Three proposed lower bounds for one electron and charges 3/2 and 3/4 at R = 2.2

In atomic units and in the continuum, h = −∇²/2 − 3/(2r₁) − 3/(4r₂), with the centres fixed 2.2 apart. E is its lowest level.
Test these claims.
(a) The 1s orbital of the first centre is that atom's exact ground state, so perturbing it to first order gives E ≥ −9/8 − (3/4)·(1 − 4.3·e^(−6.6))/2.2.
(b) The first atom has at least −9/8, and by Newton's theorem its cloud feels at most (3/4)/2.2 from the other centre, so E ≥ −9/8 − (3/4)/2.2.
(c) exp(−3r₁/2 − 3r₂/4) has the local energy −45/32 − (9/8)·cos θ, with θ the angle at the electron. Where r₁ = r₂ = 2.2, θ = 60°, and the electron is mostly closer, so E ≥ −45/32 − 9/16.

Final and intermediate bounds are rounded outwards (lower ones down, upper ones up) unless marked otherwise, with their coefficients and those of P rounded in the safe direction. The gap comes from the printed bounds.

1. A bound that holds. Put ξ = (r₁ + r₂)/2.2, η = (r₂ − r₁)/2.2, x = (1 − η)/2 and ψ = (ξ + c)^σ·e^(βη − pξ)P(x), with σ = 4.95/(2p) − 1. Then hψ/ψ + 2p²/2.2² = (GP/P − f)/(2r₁r₂), where y = 1/(ξ + c),
f = σ[2pc + σ + 1 − 2(p(c² − 1) + cσ)y + (σ − 1)(c² − 1)y²] and GP = x(1 − x)(4(p² − β²)P + 4βP′ − P″) + (1 − 2x)((2β − 1.65)P − P′).
By Barta's inequality, P > 0 and GP ≥ P·max f prove that h is at least −2p²/R², with R the distance between the centres. P comes from the power series, and a polynomial is nonnegative on [0, 1] if its coefficients' running sums are.
At p = 1.91, σ = 4.95/3.82 − 1 ≈ 0.29581, and c = 0.9 gives f ≤ 1.401 + 0.058y + 0.040y² ≤ 1.443 for 0 < y ≤ 1/1.9.
With β = 1.2, P = 1 − 0.7x + 0.76x² + 0.08x³ + 0.4x⁴ + 0.33x⁵ has GP − 1.443P = 0.007 + 0.0175x + 0.00424x² + 0.115864x³ − 0.125232x⁴ + 12.137678x⁵ − 9.033268x⁶ − 2.914692x⁷, with running sums 0.007, 0.0245, 0.02874, 0.144604, 0.019372, 12.15705, 3.123782, 0.20909.
So E ≥ −2·1.91²/2.2² ≥ −1.5075.

2. A trial state. Take e^(−1.77ξ)Y with Y = 1 + 1.2η + 1.3η² + 0.6η³. The volume element is (ξ² − η²)dξ dη. So for charges Z₁ and Z₂ and a decay rate w in ξ, ⟨h⟩ = 2⟨w²(ξ² − 1) + (1 − η²)Y′²/Y² − R(Z₁ + Z₂)ξ − R(Z₁ − Z₂)η⟩/(R²⟨ξ² − η²⟩), with separate averages over ξ and η. The weight e^(−3.54ξ) on ξ > 1 gives ⟨ξ⟩ = 227/177 and ⟨ξ²⟩ = 54029/31329. Also
Y² = 1 + 2.4η + 4.04η² + 4.32η³ + 3.13η⁴ + 1.56η⁵ + 0.36η⁶ and (1 − η²)Y′² = 1.44 + 6.24η + 9.64η² + 3.12η³ − 7.84η⁴ − 9.36η⁵ − 3.24η⁶.
The weight Y² has mean 31753/10500 on |η| < 1, and gives ⟨η⟩ = 19812/31753, ⟨η²⟩ = 17099/31753 and ⟨(1 − η²)Y′²/Y²⟩ = 27536/31753. So
⟨h⟩ ≈ 2(1.77²·0.72457 + 0.867194 − 4.95·1.28249 − 1.65·0.623941)/(2.2²(1.72457 − 0.538500)), and ⟨h⟩ ≤ −1.4774.

3. The claims.
(a) comes to −1.4640 (rounded down), and is false: the trial state lies at least 0.0134 below it. E is concave in the second charge, so its tangent is an upper bound.
(b) comes to −1.4660 (rounded down), and is false: the trial state lies at least 0.0114 below it. Newton's theorem needs a spherical cloud, and the electron can move towards the other centre.
(c) comes to −1.9687 (rounded up). That's true, as E ≥ −1.5075, but the argument fails. Barta's bound needs the least local energy anywhere, however unlikely the place. On the axis beyond either centre θ = 0, which gives −81/32.

Result: −1.5075 ≤ E ≤ −1.4774. The gap is 2.0% of the trial state's total binding, 1.4774.